Raising a lower bound a few operators at a time: one Ca–C σ bond and one C–H σ bond of the molecule [CH3][CaH]

The molecule CH₄Ca (SMILES [CH3][CaH]). Bond lengths in Å: C–Ca 2.31; C–H3 1.10. We keep 4 electrons in 4 atom-centred combinations of RHF/def2-SVP orbitals, and freeze the other 26. They are 1 = sp(C→H3), 2 = s(H3), 3 = sp(C→Ca), 4 = sp(Ca→C).

Let a_p and b_p remove an up and a down electron from orbital p, and E_pq = a_p†a_q + b_p†b_q. Then H = Σ h_pq E_pq + ½ Σ (pq|rs) (E_pq E_rs − δ_qr E_ps) is defined by these rounded integrals, with h_pq = h_qp and (pq|rs) = (qp|rs) = (rs|pq). Any others are set to zero. That can drop small repulsion integrals, apart from their mean field, which we add to h. With that and the rounding, this H is only a model of the active space. Energies are in millihartree.
h11 = −1807, h22 = −1457, h33 = −1692, h44 = −761, h12 = −400, h13 = −126, h14 = −50, h23 = −28, h24 = −82, h34 = −166
(11|11) = 767, (11|22) = 487, (11|33) = 539, (11|44) = 238, (22|22) = 804, (22|33) = 339, (22|44) = 199, (33|33) = 586, (33|44) = 264, (44|44) = 258
(12|12) = 15, (13|13) = 49, (14|14) = 5, (23|23) = 6, (24|24) = 2, (34|34) = 10
(11|12) = −2, (11|13) = 19, (11|14) = 23, (11|23) = 12, (11|34) = 5, (22|12) = 19, (22|13) = 16, (22|14) = 21, (22|23) = −13, (22|24) = 4, (22|34) = 9, (33|12) = −17, (33|13) = 21, (33|14) = 12, (33|23) = 20, (33|24) = −2, (33|34) = 19, (44|12) = −2, (44|13) = 6, (44|14) = −2, (44|23) = 7, (44|24) = −4, (44|34) = 17
(12|13) = 6, (12|23) = −2, (12|34) = 2, (13|23) = −2, (13|24) = 3, (13|34) = 5

E₀ is the lowest energy of this finite-basis H for N↑ = 2 up and N↓ = 2 down electrons. Write u_p = a_p†a_p and d_p = b_p†b_p for the occupations. ⟨H⟩ is linear in the moments, the expectation values of normal-ordered products, which make up the reduced density matrices (RDMs). As H is real, we can take the state to be real, so that a product and its adjoint have the same moment. We also average every state over exchanging up and down, so that ⟨d1⟩ = ⟨u1⟩ and so on. Minimizing ⟨H⟩ over all values of the moments that meet a chosen set of necessary conditions is a semidefinite program, and gives a lower bound (the variational 2-RDM method, or bootstrap).

The N-representability conditions that we impose are:
- Sum rules: ⟨(N↑ − 2)X⟩ = ⟨(N↓ − 2)X⟩ = 0, where X is 1, a_p†a_q or b_p†b_q.
- Box bounds: a product of occupations has a moment between 0 and 1, and any other moment is within ±0.5.
- ⟨A†A⟩ ≥ 0 for each single operator A that is a product of one or two creators or annihilators.
- The square O†O has ⟨O†O⟩ ≥ 0 for every real combination O of the operators in a chosen basis, so that their moment matrix ⟨A†B⟩ is positive semidefinite. It has a block for each way of changing N↑ and N↓, up to exchanging them: a†a (with b†b and 1), a†b, aa, ba, a†a†, a†b†, a and a†. Complete blocks give the P (pair), Q (hole pair) and G (particle–hole) conditions.

This H is small enough to diagonalize, so we do that first. To make a trial state, we take the main kets of the exact lowest state, and optimize and round their amplitudes. This trial state, which we don't normalize, gives an upper bound. In its kets, pq creates the singlet pair a_p†b_q† + a_q†b_p†, and pp creates a_p†b_p†.
ψ = 200|12 33⟩ + 175|11 33⟩ + 160|22 33⟩ + 87|12 34⟩ + 82|11 34⟩ + 60|22 34⟩ + 25|11 44⟩ + 23|12 44⟩ + 19|14 33⟩ + 16|24 33⟩ + 15|22 44⟩ − 8|13 44⟩ − 7|11 23⟩ − 7|23 44⟩ − 6|11 22⟩ − 4|11 24⟩ + 3|13 24⟩
Its energy is U ≈ −4691.471, and its correlation energy, counted from the determinant of its most occupied natural orbitals, is 17.7. The orbitals hold 1.06, 0.93, 1.71 and 0.29 electrons, each rounded separately. By the gap we mean U minus the lower bound, and by a gain or loss a rise or fall of the lower bound. We also solve with complete blocks beforehand, and use that bound and E₀ to judge our progress and decide when to stop.

We start with an empty basis. The bound is then −5910.

At each step we look for single operators or small groups that would rule out the current minimizer, and shortlist them, mainly by cheap estimates that use ψ. We try each candidate by solving again, and keep the one that raises the bound most per operator. Those that we show or work through are picked afterwards: the winner, and a sample that favours large gains and violations. Choices are made before rounding, and ties or very near ties are broken arbitrarily. Gains, losses and computed bounds follow from the rounded gaps, so a very small gain or loss shows as zero. Moments, matrix entries, weights and other diagnostics are each rounded from unrounded values, so they can disagree in the last digits, or show as zero when small. Numbers are computed in floating point unless they are called proved. Proved bounds are rounded outwards, and the windows between them come from the printed numbers, as do percentages. By the minimizer we mean the optimal moments, taken near their analytic centre if they aren't unique.

Step 1. The gap is 1219. We try 22 candidates, and show 5.
The off-diagonal moments that lower the minimizer's energy most, relative to ψ, are ⟨a1†a3⟩ = 0.5 (−0.01 in ψ; coefficient −504 in ⟨H⟩, counting every term with this moment), ⟨a2†a4⟩ = 0.5 (0.04 in ψ; coefficient −328 in ⟨H⟩) and ⟨a3†a4⟩ = 0.5 (0.34 in ψ; coefficient −664 in ⟨H⟩).
Gains from some candidates: u2 and a2†a4 → 38; b4†b2 and d4 → 38; a3†b1, a3†b3 and a3†b4 → 34; a1†b2† and a2†b2† → 81; a2†b1† and a2†b2† → 81.
A larger group can help where its members can't. So when progress is slow, we may also add many of a block's operators at once, and repeatedly drop those that the certificate needs least. Of the groups along the way that are small enough for one step (never over 14) and keep over 15% of the gain that the pruning starts with, we take the one that gains most per operator. Blocks that are hardly violated or lack fewer than four operators are left out. A dash means that the operators added gain too little to be worth pruning, or that pruning left no such group.
block | lowest eigenvalue if complete | missing operators | gain from all | group left by pruning | its gain | per operator
a†a | −5.8 | 33 | 1213 | 1, u2, a3†a1, b1†b2, b1†b3, b2†b1, d2, b2†b3, b3†b1, b4†b1, b4†b3, d4 | 744 | 62
a†b | −2.8 | 16 | 1096 | a1†b1, a1†b2, a1†b3, a1†b4, a2†b1, a2†b3, a2†b4, a3†b1, a3†b2, a3†b3, a3†b4, a4†b1, a4†b2 | 1004 | 77
aa | −1.2 | 6 | 465 | a2a1, a3a1, a4a1, a3a2, a4a2, a4a3 | 465 | 78
ba | −3.8 | 16 | 749 | b1a1, b3a1, b4a1, b1a2, b2a2, b3a2, b4a2, b1a3, b3a3, b1a4, b3a4, b4a4 | 696 | 58
a†a† | −1.2 | 6 | 465 | a1†a2†, a1†a3†, a1†a4†, a2†a3†, a2†a4†, a3†a4† | 465 | 78
a†b† | −2.8 | 16 | 826 | a1†b1†, a1†b3†, a1†b4†, a2†b1†, a2†b2†, a2†b3†, a2†b4†, a3†b1†, a3†b3†, a4†b1†, a4†b3†, a4†b4† | 759 | 63
a | −0.59 | 4 | 70 | – | – | –
a† | −0.59 | 4 | 92 | – | – | –
We keep a1†a2†, a1†a3†, a1†a4†, a2†a3†, a2†a4† and a3†a4†.

In tables, O combines the new operators, and perhaps some already in the basis, so that its square has a negative average at the minimizer.

Steps 2 to 4, showing only what we keep:
step | gap | add | O | ⟨O†O⟩ | in ψ | gain
2 | 754 | a1†b2†, a2†b2†, a2†b3† | a2†b2† + 0.9 a1†b2† − 0.6 a2†b3† | −2.7 | 0.03 | 132
3 | 622 | a1†b1†, a1†b4†, a3†b3† | a1†b1† + a3†b3† + 0.7 a1†b4† | −2.2 | 0.35 | 139
4 | 483 | a2†b4† | a1†b4† + a2†b4† | −0.89 | 0.022 | 37

The dual solution is a certificate: it writes ⟨H⟩ as the bound plus nonnegative terms, such as weighted squares. A term's slack is its value in ψ, so the slacks add up to the gap and show where the bound, or ψ, falls short. In a tight certificate, an operator's square can therefore have a large weight only if the operator nearly annihilates ψ. A certificate's split into squares isn't unique, so squares that we quote in different places can come from different splits.

Step 5. The gap is 446. We try 22 candidates.
Slack in each block or other part of the certificate, leaving out any that rounds to zero: box bounds 311, single operators 44, a†a† 31, a†b† 60.
Terms with most slack, taking at most one from each block: the square of a2†b2† + 0.34 a1†b1† + 0.27 a1†b2† + 0.22 a3†b3† + … with weight 233 has 54; 98(0.5 + ⟨a1†b3†b1a3⟩) has 49.
Off the diagonal, the energy is lowered most by ⟨a3†a4⟩ = 0.45 (0.34 in ψ; coefficient −664 in ⟨H⟩), ⟨d3a3†a4⟩ = −0.5 (0.31 in ψ; coefficient 76 in ⟨H⟩), ⟨a1†b3†b1a3⟩ = −0.5 (0.00 in ψ; coefficient 98 in ⟨H⟩) and ⟨d2a1†a4⟩ = −0.5 (0.02 in ψ; coefficient 84 in ⟨H⟩).
As a check, we then solve for each operator not yet in block a†b†, with these gains: a1†b3† → 51; a2†b1† → 28; a3†b1† → 26; a3†b2† → 18; a3†b4† → 41; a4†b1† → 8; a4†b2† → 13; a4†b3† → 11; a4†b4† → 24.
The best of these is also the best of our candidates. We keep a1†b3†, which puts a pair into sp(C→H3) and sp(C→Ca). The operator a1†b3† + 0.9 a2†b3† puts an electron into the bonding combination of sp(C→H3) and s(H3), φ1 + 0.9φ2 (where φ_p is orbital p), which already holds 0.99 up electrons. So its square averages to only 0.0039 in ψ, against 0.061 for a1†b3† alone. The new certificate has a1†b3† in the square of a1†b3† + 0.97 a2†b3† + 0.05 a1†b2† + 0.05 a3†b3† + …, with weight 187, and its cross terms with a1†b3† supply −365 of the coefficient −1600 of ⟨a1†a2⟩ in ⟨H⟩.

Step 6. The gap is 395. We try 22 candidates, and show 10.
The minimizer has ⟨d3a3†a4⟩ = −0.5 (0.31 in ψ; coefficient 76 in ⟨H⟩), ⟨u3⟩ = 0.65, ⟨u4⟩ = 0.35, ⟨u3d3⟩ = 0.35, ⟨u3d4⟩ = 0.01 and ⟨a3†a4⟩ = 0.47. For O = a3†b3† + a4†b3†,
⟨O†O⟩ = [1 − 2⟨u3⟩ + ⟨u3d3⟩] + [1 − ⟨u3⟩ − ⟨u4⟩ + ⟨u3d4⟩] + 2[⟨d3a3†a4⟩ − ⟨a3†a4⟩] = 0.05 + 0.01 − 1.94 = −1.88, against 0.07 in ψ.
Adding a4†b3† would constrain ⟨d3a3†a4⟩, whose box-bound term has slack 6. It gains 12.
Other candidates:
add | O | ⟨O†O⟩ | in ψ | gain
a3†a1, b3†b1 | a3†a1 + b3†b1 | −0.59 | 0.15 | 27
a1†b2, a3†b2, a4†b2 | a3†b2 + 0.9 a4†b2 − 0.8 a1†b2 | −2.1 | 0.24 | 86
a1†b4, a3†b3, a3†b4 | a3†b3 − a3†b4 − 0.9 a1†b4 | −3.1 | 0.11 | 35
a1†b4, a4†b4 | a1†b4 + 0.7 a4†b4 | −0.53 | 0.12 | 26
a4†b1, a4†b2 | a4†b2 − 0.9 a4†b1 | −0.64 | 0.015 | 84
b2a1, b2a2 | b2a2 − 0.9 b2a1 | −0.63 | 0.006 | 67
b1a4, b4a4 | b4a4 − 0.7 b1a4 | −0.53 | 0.042 | 27
a2†b1† | a2†b1† + 0.8 a1†b3† + 0.7 a2†b3† | −1.3 | 0.28 | 63
a3†b4† | a3†b3† + a3†b4† | −1.9 | 0.07 | 44
We keep a2†b1†, which puts a pair into sp(C→H3) and s(H3). The operator a2†b1† + 0.9 a2†b2† puts an electron into the bonding combination of sp(C→H3) and s(H3), φ1 + 0.9φ2, which already holds 0.99 down electrons. So its square averages to only 0.015 in ψ, against 0.29 for a2†b1† alone. The new certificate has a2†b1† in the square of a2†b1† + 0.97 a2†b2† + 0.21 a1†b1† − 0.18 a3†b3† + …, with weight 178, and its cross terms with a2†b1† supply −422 of the coefficient −1600 of ⟨a1†a2⟩ in ⟨H⟩.

Step 7. The gap is 332. We try 22 candidates, and show 7.
Slack by part: box bounds 199, single operators 45, a†a† 41, a†b† 47.
Terms with most slack: 98(0.5 + ⟨a1†b3†b1a3⟩) has 49; the square of a2†b2† + 0.79 a1†b1† + 0.57 a1†b2† + 0.34 a3†b3† + … with weight 142 has 40.
Off the diagonal, the energy is lowered most by ⟨a3†a4⟩ = 0.48 (0.34 in ψ; coefficient −664 in ⟨H⟩), ⟨d3a3†a4⟩ = −0.5 (0.31 in ψ; coefficient 76 in ⟨H⟩) and ⟨a1†b3†b1a3⟩ = −0.5 (0.00 in ψ; coefficient 98 in ⟨H⟩).
The minimizer has ⟨d3a3†a4⟩ = −0.5 (0.31 in ψ; coefficient 76 in ⟨H⟩), ⟨u3⟩ = 0.64, ⟨u4⟩ = 0.36, ⟨u3d3⟩ = 0.33, ⟨u3d4⟩ = 0.00 and ⟨a3†a4⟩ = 0.48. For O = a3†b3† + a3†b4†,
⟨O†O⟩ = [1 − 2⟨u3⟩ + ⟨u3d3⟩] + [1 − ⟨u3⟩ − ⟨u4⟩ + ⟨u3d4⟩] + 2[⟨d3a3†a4⟩ − ⟨a3†a4⟩] = 0.05 + 0.00 − 1.96 = −1.91, against 0.07 in ψ.
Adding a3†b4† would constrain ⟨a1†b3†b4a3⟩, ⟨d3a3†a4⟩ and ⟨a1†b2†b4a3⟩, whose box-bound terms have slack 10 + 6 + 6 = 22. It gains 30.
Other candidates:
add | O | ⟨O†O⟩ | in ψ | gain
a3†a1, b3†b1 | a3†a1 + b3†b1 | −0.57 | 0.15 | 27
a3†b2, a4†b2 | a3†b2 + 0.9 a4†b2 | −0.81 | 0.11 | 65
a4†b1, a4†b2 | a4†b2 − 0.9 a4†b1 | −0.66 | 0.015 | 83
b2a1, b2a2 | b2a2 − 0.9 b2a1 | −0.66 | 0.006 | 70
a4†b1† | a4†b1† + 0.8 a2†b3† + 0.7 a1†b4† | −0.59 | 0.87 | 6
a4†b3† | a3†b3† + a4†b3† | −1.9 | 0.07 | 27
We keep a4†b1 and a4†b2. The operator a4†b1 − 1.1 a4†b2 takes an electron from the antibonding combination of sp(C→H3) and s(H3), φ1 − 1.1φ2, which holds only 0.010 down electrons. So its square averages to only 0.018 in ψ, against 0.45 for a4†b1 alone. The new certificate has a4†b1 in the square of a4†b2 − 0.93 a4†b1, with weight 220, and its cross terms with a4†b1 supply −411 of the coefficient −1600 of ⟨a1†a2⟩ in ⟨H⟩.

Step 8. The gap is 249.0. We try 25 candidates.
As a check, we then solve for each operator not yet in block a†b, with these gains: a1†b1 → 4.7; a1†b2 → 4.1; a1†b3 → 0.0; a1†b4 → 2.9; a2†b1 → 8.2; a2†b2 → 7.1; a2†b3 → 1.3; a2†b4 → 1.1; a3†b1 → 43.5; a3†b2 → 50.6; a3†b3 → 4.4; a3†b4 → 0.0; a4†b3 → 11.8; a4†b4 → 11.1.
And for each not yet in block a†b†: a3†b1† → 53.9; a3†b2† → 15.1; a3†b4† → 38.7; a4†b1† → 8.6; a4†b2† → 2.1; a4†b3† → 25.3; a4†b4† → 15.7.
The best of these is also the best of our candidates. We keep a3†b1†, which puts a pair into sp(C→H3) and sp(C→Ca). The new certificate has a3†b1† in the square of a3†b1† + 0.87 a1†b3† + 0.55 a2†b2† + 0.14 a2†b1† + …, with weight 56, and its cross terms with a3†b1† supply all of the coefficient 98 of ⟨a1†b3†b1a3⟩ in ⟨H⟩.

Step 9. The gap is 195.1. We try 26 candidates, and show 11.
Slack by part: box bounds 131, single operators 3, a†b 3, a†a† 15, a†b† 43.
(a) The minimizer has ⟨d2a3†a4⟩ = 0.5 (0.15 in ψ; coefficient 36 in ⟨H⟩), ⟨u2⟩ = 0.45, ⟨u2d3⟩ = 0.45 and ⟨u2d4⟩ = 0.09. For O = a3†b2 + 0.7 a4†b2,
⟨O†O⟩ = [⟨u2⟩ − ⟨u2d3⟩] + 0.49[⟨u2⟩ − ⟨u2d4⟩] − 1.4⟨d2a3†a4⟩ = 0.00 + 0.18 − 0.70 = −0.52, against 0.042 in ψ.
Adding a3†b2 would constrain ⟨d2a3†a4⟩, whose box-bound term has slack 26. It gains 44.9.
(b) The minimizer has ⟨d4a1†a3⟩ = 0.22 (0.00 in ψ; coefficient 24 in ⟨H⟩) and ⟨d4a2†a3⟩ = −0.08 (0.00 in ψ; coefficient 28 in ⟨H⟩). For A = a4†b1, B = a4†b2 and C = a4†b3,
⟨A†A⟩ = ⟨u1⟩ − ⟨u1d4⟩ = 0.42
⟨A†B⟩ = ⟨a1†a2⟩ − ⟨d4a1†a2⟩ = 0.387, ⟨B†B⟩ = ⟨u2⟩ − ⟨u2d4⟩ = 0.36
⟨A†C⟩ = ⟨a1†a3⟩ − ⟨d4a1†a3⟩ = −0.28, ⟨B†C⟩ = ⟨a2†a3⟩ − ⟨d4a2†a3⟩ = 0.04, ⟨C†C⟩ = ⟨u3⟩ − ⟨u3d4⟩ = 0.67
So O = A − B + 0.4C has ⟨O†O⟩ = −0.14, against 0.14 in ψ.
Adding a4†b3 gains 2.9.
Gains from other candidates: a1†a4 and d4 → 19.5; a2†b1 → 7.5; a2†b3 → 1.3; a3†b1 → 37.6; b2a3 and b2a4 → 25.9; b1a4 and b4a4 → 21.5; a3†b2† → 9.1; a3†b4† → 33.4; a4†b3† → 29.7.
We keep a3†b2, which moves an electron from s(H3) to sp(C→Ca) and flips its spin. The operator a3†b2 + 0.4 a4†b2 puts an electron into the bonding combination of sp(C→Ca) and sp(Ca→C), φ3 + 0.4φ4, which already holds 1.00 up electrons. So its square averages to only 0.0016 in ψ, against 0.060 for a3†b2 alone. The new certificate has a3†b2 in the square of a3†b2 + 0.53 a4†b2 − 0.09 a4†b1, with weight 291.

Step 10. The gap is 150.2. We try 26 candidates, and show 10.
(a) The minimizer has ⟨d4a1†a4⟩ = 0.5 (0.01 in ψ; coefficient −8 in ⟨H⟩), ⟨u1d4⟩ = 0.10 and ⟨u4d4⟩ = 0.03. For O = b4a4 − 0.9 b4a1,
⟨O†O⟩ = ⟨u4d4⟩ + 0.81⟨u1d4⟩ − 1.8⟨d4a1†a4⟩ = 0.03 + 0.08 − 0.90 = −0.79, against 0.066 in ψ.
Adding b4a1 and b4a4 would constrain ⟨d4a1†a4⟩, whose box-bound term has slack 28. They gain 25.0.
(b) The minimizer has ⟨d3a2†a4⟩ = −0.5 (0.03 in ψ; coefficient −8 in ⟨H⟩) and ⟨d3a1†a4⟩ = −0.49 (0.04 in ψ; coefficient 48 in ⟨H⟩). For A = a4†b3†, B = a1†b3† and C = a2†b3†,
⟨A†A⟩ = 1 − ⟨u3⟩ − ⟨u4⟩ + ⟨u3d4⟩ = 0.20
⟨A†B⟩ = −⟨a1†a4⟩ + ⟨d3a1†a4⟩ = −0.57, ⟨B†B⟩ = 1 − ⟨u1⟩ − ⟨u3⟩ + ⟨u1d3⟩ = 0.06
⟨A†C⟩ = −⟨a2†a4⟩ + ⟨d3a2†a4⟩ = −0.59, ⟨B†C⟩ = −⟨a1†a2⟩ + ⟨d3a1†a2⟩ = −0.10, ⟨C†C⟩ = 1 − ⟨u2⟩ − ⟨u3⟩ + ⟨u2d3⟩ = 0.14
So O = A + 0.8B + 0.8C has ⟨O†O⟩ = −1.7, against 0.12 in ψ.
Adding a4†b3† would constrain ⟨a1†b3†b4a3⟩, ⟨a1†b2†b4a3⟩ and ⟨d3a2†a4⟩, whose box-bound terms have slack 10 + 6 + 3 = 19. It gains 33.9.
(c) The minimizer has ⟨a1†b4†b1a4⟩ = −0.5 (0.00 in ψ; coefficient 10 in ⟨H⟩). For O = b4a1 + b1a4 − b4a4,
⟨O†O⟩ = 2⟨u1d4⟩ + ⟨u4d4⟩ + 2⟨a1†b4†b1a4⟩ − 4⟨d4a1†a4⟩ = 0.20 + 0.03 − 1.00 − 2.00 = −2.77, against 0.16 in ψ.
Adding b4a1, b1a4 and b4a4 would constrain ⟨d4a1†a4⟩ and ⟨a1†b4†b1a4⟩, whose box-bound terms have slack 28 + 5 = 33. They gain 30.9.
Gains from other candidates: u4 and b1†b4 → 19.9; a1†b4 → 9.7; a2†b1 → 1.3; a2†b3 → 6.4; a4†b3 → 0.9; a4†b4 → 6.7; a3†b4† → 29.1.
We keep a4†b3†, which puts a pair into sp(C→Ca) and sp(Ca→C). The operator a4†b3† + 2.5 a3†b3† puts an electron into the bonding combination of sp(Ca→C) and sp(C→Ca), φ4 + 2.5φ3, which already holds 1.00 up electrons. So its square averages to only 0.015 in ψ, against 0.13 for a4†b3† alone. The new certificate has a4†b3† in the square of a1†b3† + 0.36 a2†b3† + 0.36 a3†b1† + 0.23 a4†b3† + 0.14 a3†b3† + …, with weight 120, and its cross terms with a4†b3† supply all of the coefficient 20 of ⟨a1†b3†b4a3⟩ in ⟨H⟩.

Step 11. The gap is 116.3. We try 23 candidates, and show 8.
Terms with most slack: the square of a2†b2† + 0.58 a1†b1† − 0.54 a2†b3† + 0.49 a1†b2† + … with weight 137 has 30; 20(0.5 + ⟨a3†b4†b3a4⟩) has 13.
(a) The minimizer has ⟨a2†b4†b2a4⟩ = −0.5 (0.00 in ψ; coefficient 4 in ⟨H⟩), ⟨a1†b2†b4a2⟩ = −0.27 (0.02 in ψ; coefficient 0 in ⟨H⟩), ⟨d2a1†a4⟩ = −0.25 (0.02 in ψ; coefficient 84 in ⟨H⟩), ⟨u1⟩ = 0.52, ⟨u2⟩ = 0.46, ⟨u4⟩ = 0.21, ⟨u1d2⟩ = 0.34, ⟨u2d4⟩ = 0.12 and ⟨a1†a4⟩ = 0.06. For O = a2†b4† + a4†b2† + 0.9 a1†b2†,
⟨O†O⟩ = 2[1 − ⟨u2⟩ − ⟨u4⟩ + ⟨u2d4⟩] + 0.81[1 − ⟨u1⟩ − ⟨u2⟩ + ⟨u1d2⟩] + 2⟨a2†b4†b2a4⟩ + 1.8⟨a1†b2†b4a2⟩ + 1.8[⟨d2a1†a4⟩ − ⟨a1†a4⟩] = 0.90 + 0.29 − 1.00 − 0.49 − 0.56 = −0.86, against 1.1 in ψ.
Adding a4†b2† would constrain ⟨a2†b4†b2a4⟩, whose box-bound term has slack 2. It gains 2.5.
(b) The minimizer has ⟨d4a2†a4⟩ = −0.5 (0.01 in ψ; coefficient −16 in ⟨H⟩) and ⟨d4a1†a4⟩ = 0.46 (0.01 in ψ; coefficient −8 in ⟨H⟩). For A = a4†b4, B = a4†b2 and C = a4†b1,
⟨A†A⟩ = ⟨u4⟩ − ⟨u4d4⟩ = 0.18
⟨A†B⟩ = ⟨a2†a4⟩ − ⟨d4a2†a4⟩ = 0.58, ⟨B†B⟩ = ⟨u2⟩ − ⟨u2d4⟩ = 0.34
⟨A†C⟩ = ⟨a1†a4⟩ − ⟨d4a1†a4⟩ = −0.40, ⟨B†C⟩ = ⟨a1†a2⟩ − ⟨d4a1†a2⟩ = 0.39, ⟨C†C⟩ = ⟨u1⟩ − ⟨u1d4⟩ = 0.45
So O = A − 0.9B + 0.7C has ⟨O†O⟩ = −1.4, against 0.15 in ψ.
Adding a4†b4 would constrain ⟨d4a2†a4⟩, whose box-bound term has slack 6. It gains 18.4.
(c) The minimizer has ⟨a3†b3†b4a4⟩ = −0.5 (0.08 in ψ; coefficient 20 in ⟨H⟩), ⟨u3⟩ = 0.81, ⟨u3d3⟩ = 0.63 and ⟨u4d4⟩ = 0.03. For O = a3†b3† + 0.6 a4†b4†,
⟨O†O⟩ = [1 − 2⟨u3⟩ + ⟨u3d3⟩] + 0.36[1 − 2⟨u4⟩ + ⟨u4d4⟩] + 1.2⟨a3†b3†b4a4⟩ = 0.01 + 0.22 − 0.60 = −0.37, against 0.37 in ψ.
Adding a4†b4† would constrain ⟨a3†b3†b4a4⟩, ⟨d4a2†a4⟩, ⟨a1†b1†b4a4⟩ and ⟨a2†b2†b4a4⟩, whose box-bound terms have slack 12 + 6 + 5 + 2 = 25. It gains 18.0.
Gains from other candidates: a3†a2 and b3†b2 → 5.3; a2†b1 → 15.5; a2†b3 → 1.8; b4a1, b1a4 and b4a4 → 17.7; a4†b1† → 11.8.
We keep a4†b4, which flips the spin in sp(Ca→C).

Step 12. The gap is 97.9. We try 23 candidates, and show 9.
Slack by part: box bounds 50, a†b 5, a†a† 11, a†b† 32.
(a) The minimizer has ⟨a3†b4†b3a4⟩ = −0.5 (0.13 in ψ; coefficient 20 in ⟨H⟩), ⟨u1⟩ = 0.54, ⟨u2⟩ = 0.45, ⟨u3⟩ = 0.78, ⟨u4⟩ = 0.23, ⟨u1d2⟩ = 0.34, ⟨u3d4⟩ = 0.23, ⟨a1†b2†b4a3⟩ = −0.27 and ⟨a1†b2†b3a4⟩ = −0.26. For O = a3†b4† + a4†b3† + 0.6 a1†b2†,
⟨O†O⟩ = 2[1 − ⟨u3⟩ − ⟨u4⟩ + ⟨u3d4⟩] + 0.36[1 − ⟨u1⟩ − ⟨u2⟩ + ⟨u1d2⟩] + 2⟨a3†b4†b3a4⟩ + 1.2⟨a1†b2†b4a3⟩ + 1.2⟨a1†b2†b3a4⟩ = 0.44 + 0.13 − 1.00 − 0.32 − 0.31 = −1.06, against 0.64 in ψ.
Adding a3†b4† would constrain ⟨a3†b4†b3a4⟩, whose box-bound term has slack 13. It gains 9.3.
(b) The minimizer has ⟨a3†b3†b4a4⟩ = −0.5 (0.08 in ψ; coefficient 20 in ⟨H⟩), ⟨a1†b1†b4a4⟩ = −0.5 (0.00 in ψ; coefficient 10 in ⟨H⟩), ⟨u1d1⟩ = 0.24, ⟨u3d3⟩ = 0.57, ⟨u4d4⟩ = 0.02 and ⟨a1†b1†b3a3⟩ = −0.03. For O = a3†b3† + 0.9 a4†b4† + 0.8 a1†b1†,
⟨O†O⟩ = [1 − 2⟨u3⟩ + ⟨u3d3⟩] + 0.81[1 − 2⟨u4⟩ + ⟨u4d4⟩] + 0.64[1 − 2⟨u1⟩ + ⟨u1d1⟩] + 1.8⟨a3†b3†b4a4⟩ + 1.6⟨a1†b1†b3a3⟩ + 1.44⟨a1†b1†b4a4⟩ = 0.01 + 0.45 + 0.10 − 0.90 − 0.05 − 0.72 = −1.11, against 0.85 in ψ.
Adding a4†b4† would constrain ⟨a3†b3†b4a4⟩, ⟨a1†b1†b4a4⟩ and ⟨a2†b2†b4a4⟩, whose box-bound terms have slack 12 + 5 + 2 = 19. It gains 17.6.
(c) For O = b4a4 + 0.6 b3a3,
⟨O†O⟩ = ⟨u4d4⟩ + 0.36⟨u3d3⟩ + 1.2⟨a3†b3†b4a4⟩ = 0.02 + 0.21 − 0.60 = −0.37, against 0.37 in ψ.
Adding b3a3 and b4a4 would constrain ⟨a3†b3†b4a4⟩, whose box-bound term has slack 12. They gain 7.5.
Gains from other candidates: the constant, a3†a4 and b3†b4 → 12.0; a1†b1, a3†b3 and a4†b3 → 23.1; a2†b4 → 2.4; a3†b3 and a4†b3 → 17.3; a4†b3 → 3.0; a3†b2† → 7.6.
We keep a4†b4†, which puts a pair into sp(Ca→C). To see why a4†b3† and a4†b4† go together, note that a4†b3†|12 34⟩ = −a4†b4†|12 33⟩. These kets have amplitudes 87 and 200 in ψ, so they cancel in a4†b3† + 0.43 a4†b4†. Its square averages to 0.0012 in ψ, against 0.13 for a4†b3† alone. The new certificate has a4†b4† in the square of a4†b3† + 0.62 a4†b4† − 0.26 a1†b3† + 0.26 a3†b1† + …, with weight 103, and its cross terms with a4†b4† supply −127 of the coefficient −664 of ⟨a3†a4⟩ in ⟨H⟩.

Step 13. The gap is 80.3. We try 22 candidates.
Terms with most slack: the square of a2†b2† + 0.64 a1†b1† + 0.51 a2†b1† + 0.49 a3†b3† + … with weight 135 has 21; 20(0.5 + ⟨a3†b4†b3a4⟩) has 13.
Off the diagonal, the energy is lowered most by ⟨a3†a4⟩ = 0.39 (0.34 in ψ; coefficient −664 in ⟨H⟩), ⟨a3†b4†b3a4⟩ = −0.5 (0.13 in ψ; coefficient 20 in ⟨H⟩), ⟨a2†b3†b2a3⟩ = −0.5 (0.00 in ψ; coefficient 12 in ⟨H⟩) and ⟨a1†b4†b2a3⟩ = −0.5 (0.00 in ψ; coefficient 12 in ⟨H⟩).
As a check, we then solve for each operator not yet in block a†b, with these gains: a1†b1 → 2.7; a1†b2 → 0.7; a1†b3 → 9.3; a1†b4 → 9.3; a2†b1 → 0.3; a2†b2 → 1.0; a2†b3 → 9.1; a2†b4 → 9.1; a3†b1 → 0.2; a3†b3 → 7.0; a3†b4 → 1.8; a4†b3 → 0.6.
And for each not yet in block a†b†: a3†b2† → 7.8; a3†b4† → 13.9; a4†b1† → 5.1; a4†b2† → 0.3.
The best of these is also the best of our candidates. We keep a3†b4†, which puts a pair into sp(C→Ca) and sp(Ca→C). Note that a3†b4†|12 34⟩ = −a4†b4†|12 33⟩. These kets have amplitudes 87 and 200 in ψ, so they cancel in a3†b4† + 0.43 a4†b4†. Its square averages to 0.0012 in ψ, against 0.13 for a3†b4† alone. The new certificate has a3†b4† in the square of a3†b4† + 0.61 a3†b3† + 0.59 a4†b4† + 0.23 a4†b3† + …, with weight 44, and its cross terms with a3†b4† supply all of the coefficient 20 of ⟨a3†b4†b3a4⟩ in ⟨H⟩.

Step 14. The gap is 66.4. We try 23 candidates, and show 8.
Slack by part: box bounds 19, a†b 4, a†a† 8, a†b† 35.
(a) The minimizer has ⟨a1†b2†b4a4⟩ = 0.45 (0.00 in ψ; coefficient 0 in ⟨H⟩), ⟨a1†b1†b4a4⟩ = −0.31 (0.00 in ψ; coefficient 10 in ⟨H⟩), ⟨u1⟩ = 0.54, ⟨u2⟩ = 0.45, ⟨u4⟩ = 0.21, ⟨u1d4⟩ = 0.10, ⟨u2d4⟩ = 0.10, ⟨a1†a2⟩ = 0.48 and ⟨d4a1†a2⟩ = 0.09. For O = a1†b4 + 0.9 a4†b2 − 0.7 a4†b1,
⟨O†O⟩ = [⟨u4⟩ − ⟨u1d4⟩] + 0.81[⟨u2⟩ − ⟨u2d4⟩] + 0.49[⟨u1⟩ − ⟨u1d4⟩] − 1.8⟨a1†b2†b4a4⟩ + 1.4⟨a1†b1†b4a4⟩ − 1.26[⟨a1†a2⟩ − ⟨d4a1†a2⟩] = 0.11 + 0.28 + 0.22 − 0.81 − 0.43 − 0.49 = −1.12, against 0.08 in ψ.
Adding a1†b4 gains 9.2.
(b) The minimizer has ⟨a1†b2†b4a3⟩ = −0.26 (0.00 in ψ; coefficient 12 in ⟨H⟩) and ⟨a2†b2†b4a3⟩ = 0.18 (0.00 in ψ; coefficient 0 in ⟨H⟩). For A = a4†b1, B = a4†b2 and C = a2†b3,
⟨A†A⟩ = ⟨u1⟩ − ⟨u1d4⟩ = 0.45
⟨A†B⟩ = ⟨a1†a2⟩ − ⟨d4a1†a2⟩ = 0.39, ⟨B†B⟩ = ⟨u2⟩ − ⟨u2d4⟩ = 0.34
⟨A†C⟩ = −⟨a1†b2†b4a3⟩ = 0.26, ⟨B†C⟩ = −⟨a2†b2†b4a3⟩ = −0.18, ⟨C†C⟩ = ⟨u3⟩ − ⟨u2d3⟩ = 0.41
So O = A − B − 0.7C has ⟨O†O⟩ = −0.41, against 0.24 in ψ.
Adding a2†b3 gains 8.9.
(c) The minimizer has ⟨a2†b3†b2a3⟩ = −0.5 (0.00 in ψ; coefficient 12 in ⟨H⟩), ⟨u3⟩ = 0.80 and ⟨u2d3⟩ = 0.39. For O = a2†b3† + a3†b2†,
⟨O†O⟩ = 2[1 − ⟨u2⟩ − ⟨u3⟩ + ⟨u2d3⟩] + 2⟨a2†b3†b2a3⟩ = 0.28 − 1.00 = −0.72, against 0.17 in ψ.
Adding a3†b2† gains 7.9.
Gains from other candidates: a3†a2 and b3†b2 → 5.4; a1†b3 → 9.1; a2†b2 → 1.2; a2†b4 → 9.0; b1a2, b2a2 and b4a4 → 14.2.
We keep a1†b4, which moves an electron from sp(Ca→C) to sp(C→H3) and flips its spin.

Step 15. The gap is 57.2. We try 22 candidates, and show 10.
(a) The minimizer has ⟨a1†b4†b1a4⟩ = −0.5 (0.00 in ψ; coefficient 10 in ⟨H⟩), ⟨u1⟩ = 0.54, ⟨u4⟩ = 0.20, ⟨u1d1⟩ = 0.24 and ⟨u4d4⟩ = 0.02. For O = a4†b4 − 0.9 a1†b1,
⟨O†O⟩ = [⟨u4⟩ − ⟨u4d4⟩] + 0.81[⟨u1⟩ − ⟨u1d1⟩] + 1.8⟨a1†b4†b1a4⟩ = 0.18 + 0.24 − 0.90 = −0.48, against 0.38 in ψ.
Adding a1†b1 gains 3.0.
(b) The minimizer has ⟨a2†b3†b2a3⟩ = −0.5 (0.00 in ψ; coefficient 12 in ⟨H⟩), ⟨u2⟩ = 0.45, ⟨u3⟩ = 0.81 and ⟨u2d3⟩ = 0.39. For O = a2†b3† + a3†b2†,
⟨O†O⟩ = 2[1 − ⟨u2⟩ − ⟨u3⟩ + ⟨u2d3⟩] + 2⟨a2†b3†b2a3⟩ = 0.26 − 1.00 = −0.74, against 0.17 in ψ.
Adding a3†b2† gains 8.1.
Gains from other candidates: a1†a4 and b1†b4 → 4.4; a3†a2 and b3†b2 → 5.4; a1†b1, a2†b2 and a3†b3 → 17.8; a2†b2 → 1.1; b4a1, b1a3 and b1a4 → 7.7; b4a1 and b1a4 → 4.1; a3†b2†, a4†b1† and a4†b2† → 9.8; a4†b1† → 4.9.
We keep a3†b2†, which puts a pair into s(H3) and sp(C→Ca). Note that a3†b1†|12 34⟩ = −a3†b2†|11 34⟩. These kets have amplitudes 87 and 82 in ψ, so they cancel in a3†b1† + 1.1 a3†b2†. Its square averages to 0.0094 in ψ, against 0.061 for a3†b1† alone. The new certificate has a3†b2† in the square of a3†b1† + 0.76 a3†b2† − 0.25 a2†b2† + 0.16 a1†b1† + …, with weight 222, and its cross terms with a3†b2† supply −338 of the coefficient −1600 of ⟨a1†a2⟩ in ⟨H⟩.

If a square averages to −v at the minimizer, forcing it up to zero should raise the bound by about kv²/2, where k is its stiffness. A new operator often gains more than that, since it allows other squares too. One extra solve gives the stiffness of every square: 1/k = gᵀ(∇²Φ)⁻¹g, where g is the gradient of that average with respect to the independent moments, and Φ = −μ Σ log det is the interior-point solver's barrier, summed over the blocks and scalar inequalities, at the central path's point with μ = gap/200. These estimates can be a poor guide, so we leave them out at steps where box bounds account for much of the gap.

Step 16. The gap is 49.1. We try 22 candidates, and show 10.
Slack by part: box bounds 7.0, a†b 4.2, a†a† 7.0, a†b† 30.9.
Terms with most slack: the square of a2†b2† + 0.52 a1†b1† + 0.49 a1†b2† + 0.47 a2†b1† + … with weight 323 has 12; 10(0.5 + ⟨a1†b4†b1a4⟩) has 5; the square of a2†a3† + 0.88 a2†a4† − 0.53 a3†a4† + 0.43 a1†a3† + … with weight 177 has 4.1.
(a) The minimizer has ⟨a1†b4†b1a4⟩ = −0.5 (0.00 in ψ; coefficient 10 in ⟨H⟩) and ⟨a2†b4†b2a4⟩ = −0.5 (0.00 in ψ; coefficient 4 in ⟨H⟩). For A = a4†b4, B = a1†b1, C = a2†b2 and D = a4†b3,
⟨A†A⟩ = ⟨u4⟩ − ⟨u4d4⟩ = 0.19
⟨A†B⟩ = −⟨a1†b4†b1a4⟩ = 0.5, ⟨B†B⟩ = ⟨u1⟩ − ⟨u1d1⟩ = 0.30
⟨A†C⟩ = −⟨a2†b4†b2a4⟩ = 0.5, ⟨B†C⟩ = −⟨a1†b2†b1a2⟩ = −0.35, ⟨C†C⟩ = ⟨u2⟩ − ⟨u2d2⟩ = 0.39
⟨A†D⟩ = ⟨a3†a4⟩ − ⟨d4a3†a4⟩ = 0.34, ⟨B†D⟩ = −⟨a1†b3†b1a4⟩ = −0.13, ⟨C†D⟩ = −⟨a2†b3†b2a4⟩ = −0.24, ⟨D†D⟩ = ⟨u3⟩ − ⟨u3d4⟩ = 0.61
So O = A − 0.8B − 0.8C − 0.5D has ⟨O†O⟩ = −1.9, against 0.02 in ψ.
Adding a1†b1, a2†b2 and a4†b3 would give the enlarged matrix the lowest eigenvalue −0.75, whose eigenvector's square has stiffness 150, which suggests a gain of 42. They gain 16.7, and separately they gain 2.9, 1.1 and 0.6.
(b) The minimizer has ⟨a1†b4†b1a4⟩ = −0.5 (0.00 in ψ; coefficient 10 in ⟨H⟩) and ⟨u1d4⟩ = 0.10. For O = b4a1 + b1a4,
⟨O†O⟩ = 2⟨u1d4⟩ + 2⟨a1†b4†b1a4⟩ = 0.20 − 1.00 = −0.80, against 0.18 in ψ.
Adding b4a1 and b1a4 would give eigenvalue −0.40 and stiffness 370, so we expect 30. They gain 4.0.
Gains from other candidates: a1†a4, a2†a3 and b1†b4 → 5.4; a1†a4 and b1†b4 → 4.4; a1†b1 → 2.9; a1†b1 and a2†b2 → 9.6; a3†b4 → 0.7; a4†b1† → 1.4; a4†b1† and a4†b2† → 1.7; a4†b2† → 0.2.
We keep a1†b1, a2†b2 and a4†b3. Note that a4†b4|12 34⟩ = a4†b3|12 33⟩. These kets have amplitudes 87 and 200 in ψ, so they cancel in a4†b4 − 0.43 a4†b3. Its square averages to 0.0046 in ψ, against 0.13 for a4†b4 alone. The new certificate has a4†b3 in the square of a4†b4 − 0.53 a4†b3 − 0.24 a1†b1 − 0.19 a2†b2 + …, with weight 98, and its cross terms with a4†b3 supply −104 of the coefficient −664 of ⟨a3†a4⟩ in ⟨H⟩.

Step 17. The gap is 32.4. We try 23 candidates, and show 11.
Terms with most slack: the square of a2†b2† + 0.5 a2†b1† + 0.49 a1†b1† + 0.48 a1†b2† + … with weight 402 has 10; the square of a4†b2 − 0.97 a4†b1 − 0.21 a3†b2 − 0.06 a1†b1 + … with weight 301 has 6; the square of a2†a3† + 0.81 a1†a3† + 0.71 a2†a4† − 0.39 a3†a4† + … with weight 161 has 4.5.
(a) The minimizer has ⟨a2†b3†b2a3⟩ = −0.0426 (0.00 in ψ; coefficient 12 in ⟨H⟩), ⟨u2⟩ = 0.4509 (0.467 in ψ) and ⟨u2u3⟩ = 0.4109. For O = a3†a2 + b3†b2,
⟨O†O⟩ = 2[⟨u2⟩ − ⟨u2u3⟩] + 2⟨a2†b3†b2a3⟩ = 0.0800 − 0.0852 = −0.0052, against 0.13 in ψ.
Adding a3†a2 and b3†b2 would give eigenvalue −0.0026 and stiffness 1000, so we expect less than 0.1. They gain 0.1.
(b) The minimizer has ⟨u1d2⟩ = 0.337 (0.29 in ψ), ⟨d1a1†a2⟩ = 0.248 (0.261 in ψ; coefficient −8 in ⟨H⟩), ⟨u1⟩ = 0.54, ⟨u1d1⟩ = 0.24 and ⟨a1†a2⟩ = 0.475. For O = a1†b2 − 0.7 a1†b1,
⟨O†O⟩ = [⟨u2⟩ − ⟨u1d2⟩] + 0.49[⟨u1⟩ − ⟨u1d1⟩] − 1.4[⟨a1†a2⟩ − ⟨d1a1†a2⟩] = 0.114 + 0.147 − 0.318 = −0.057, against 0.0022 in ψ.
Adding a1†b2 would give eigenvalue −0.058 and stiffness 16, so we expect less than 0.1. It gains 8.3.
(c) The minimizer has ⟨a2†b3†b2a3⟩ = −0.04 (0.00 in ψ; coefficient 12 in ⟨H⟩) and ⟨u3⟩ = 0.82 (0.86 in ψ). For A = a3†b3, B = a1†b1, C = a2†b2 and D = a4†b3,
⟨A†A⟩ = ⟨u3⟩ − ⟨u3d3⟩ = 0.174
⟨A†B⟩ = −⟨a1†b3†b1a3⟩ = 0.030, ⟨B†B⟩ = ⟨u1⟩ − ⟨u1d1⟩ = 0.302
⟨A†C⟩ = −⟨a2†b3†b2a3⟩ = 0.043, ⟨B†C⟩ = −⟨a1†b2†b1a2⟩ = −0.331, ⟨C†C⟩ = ⟨u2⟩ − ⟨u2d2⟩ = 0.378
⟨A†D⟩ = −⟨d3a3†a4⟩ = −0.332, ⟨B†D⟩ = −⟨a1†b3†b1a4⟩ = −0.041, ⟨C†D⟩ = −⟨a2†b3†b2a4⟩ = −0.025, ⟨D†D⟩ = ⟨u3⟩ − ⟨u3d4⟩ = 0.64
So O = A − 0.8B − 0.7C + 0.4D has ⟨O†O⟩ = −0.049, against 0.0073 in ψ.
Adding a3†b3 would give eigenvalue −0.024 and stiffness 5500, so we expect 1.6. It gains 2.0.
Gains from other candidates: a2†b4 → 0.8; a3†b4 → 1.2; b1a1 and b2a2 → 2.9; b1a2 and b2a2 → 5.5; b3a2, b1a3 and b1a4 → 2.6; b1a3 and b1a4 → 1.5; a4†b1† → 0.1; a4†b2† → 0.3.
We keep a1†b2, which moves an electron from s(H3) to sp(C→H3) and flips its spin. Note that a1†b2|22 33⟩ = −a2†b2|12 33⟩. These kets have amplitudes 160 and 200 in ψ, so they cancel in a1†b2 + 0.8 a2†b2. Its square averages to 0.0038 in ψ, against 0.18 for a1†b2 alone. The new certificate has a1†b2 in the square of a1†b2 + 0.65 a2†b2 − 0.17 a3†b2 − 0.04 a4†b2 + …, with weight 359, and its cross terms with a1†b2 supply 26 of the coefficient 84 of ⟨d2a1†a4⟩ in ⟨H⟩.

Step 18. The gap is 24.12. We try 23 candidates, and show 8.
Terms with most slack: the square of a4†b1 − 0.92 a4†b2 + 0.22 a3†b2 + 0.05 a4†b4 + … with weight 263 has 5; the square of a2†a3† + 0.83 a1†a3† + 0.82 a2†a4† + 0.46 a1†a4† + … with weight 145 has 4.4.
Off the diagonal, the energy is lowered most by ⟨a3†a4⟩ = 0.361 (0.344 in ψ; coefficient −664 in ⟨H⟩), ⟨a1†b3†b1a3⟩ = −0.032 (−0.002 in ψ; coefficient 98 in ⟨H⟩) and ⟨a1†a3⟩ = −0.003 (−0.008 in ψ; coefficient −504 in ⟨H⟩).
add | lowest eigenvector of the enlarged matrix | eigenvalue −v | eigenvector's square in ψ | k | kv²/2 | gain
a3†a2, b3†b1, b3†b2 | 0.7 b3†b2 + 0.6 a3†a2 − 0.4 b3†b1 | −0.042 | 0.029 | 1200 | 1.1 | 1.21
a1†b3 | 0.7 a1†b4 − 0.6 a3†b2 − 0.3 a1†b3 + 0.2 a2†b2 + … | −0.023 | 0.0032 | 4600 | 1.2 | 1.58
a2†b1 | 0.6 a2†b1 − 0.6 a4†b4 − 0.3 a2†b2 + 0.2 a4†b3 + … | −0.061 | 0.0037 | 160 | 0.30 | 0.60
a2†b3 | 0.6 a1†b4 − 0.6 a3†b2 + 0.3 a2†b3 + 0.2 a2†b2 + … | −0.016 | 0.0054 | 5600 | 0.72 | 0.96
a3†b3 | 0.7 a3†b3 − 0.5 a1†b1 − 0.4 a2†b2 + 0.3 a1†b2 + … | −0.023 | 0.0032 | 5600 | 1.5 | 1.75
a3†b4 | 0.7 a3†b4 − 0.5 a1†b2 + 0.5 a1†b1 + 0.2 a2†b2 + … | −0.11 | 0.003 | 530 | 3.2 | 1.83
b1a1, b1a2 | 0.8 b1a1 − 0.6 b1a2 | −0.0092 | 0.0020 | 15000 | 0.63 | 1.11
a4†b2† | 0.5 a1†b4† + 0.5 a3†b2† + 0.4 a4†b2† − 0.3 a3†b1† + … | −0.038 | 0.020 | 1400 | 1.0 | 0.76
We keep a3†b4, which moves an electron from sp(Ca→C) to sp(C→Ca) and flips its spin.

Step 19, showing only what we keep:
step | gap | add | O | ⟨O†O⟩ | in ψ | gain
19 | 22.29 | a3†b3 | a3†b3 − 0.7 a1†b1 − 0.7 a2†b2 + 0.5 a4†b3 | −0.034 | 0.0075 | 1.21

Step 20. The gap is 21.08. We try 22 candidates, and show 7.
Gains from some candidates: a1†a4, a2†a4 and b1†b4 → 0.12; a1†b3 → 0.78; a2†b1 → 0.43; b1a1 and b1a2 → 0.32; b1a1 and b2a2 → 0.29; b1a2 and b2a2 → 0.17; a4†b1† → 0.22.
We again try pruning whole blocks.
block | lowest eigenvalue if complete | missing operators | gain from all | group left by pruning | its gain | per operator
a†a | −0.090 | 33 | 20.05 | 1, u2, u4, b1†b2, b2†b1, d2, d4 | 10.32 | 1.47
a†b | −0.059 | 5 | 2.29 | a2†b3, a2†b4 | 1.77 | 0.89
ba | −0.054 | 16 | 2.28 | b1a1, b1a2, b2a2, b3a3 | 1.41 | 0.35
We keep the constant, u2, u4, b1†b2, b2†b1, d2 and d4.

With 38 operators added, the bound is −4702.23 and the gap is 10.76. We stop here to keep the program small.

Gains from completing one block: a†a → 9.73; a†b → 4.46; aa → 0.00; ba → 6.35; a†b† → 0.66.
Completing every block, which gives all of P, Q and G, would leave a gap of 0.544. Adding the T1 and T2 conditions as well, ⟨O†O + OO†⟩ ≥ 0 for every cubic O, would leave 0.075.

The sum-of-squares certificate for the conditions that we chose, rounded to rational numbers and verified in exact arithmetic, proves E₀ ≥ −4702.23. These are some of its main squares:
weight | operator | slack
745 | d2 + 0.55 b1†b2 − 0.43 b2†b1 − 0.68 + … | 2.5
300 | a2†b2† + 0.53 a2†b1† + 0.36 a1†b2† + 0.13 a2†b4† + … | 0.4
285 | a1†b1† + 0.48 a1†b2† + 0.25 a2†b1† + 0.24 a1†b3† + … | 0.4
250 | a3†b3 − 0.53 a3†b2 + 0.4 a4†b3 + 0.23 a1†b2 + … | 0.3
203 | a4†b2 − 0.97 a4†b1 − 0.06 a4†b4 − 0.04 a3†b4 + … | 3.0
93 | a3†b4† + 0.56 a4†b4† + 0.35 a1†b4† + 0.27 a2†b4† + … | 0.3

With the trial state, we have proved −4702.23 ≤ E₀ ≤ −4691.47, a window of 10.76, or 61% of ψ's correlation energy. Our earlier diagonalization gave E₀ ≈ −4691.55, so the lower bound is off by 10.68 and the upper by 0.08.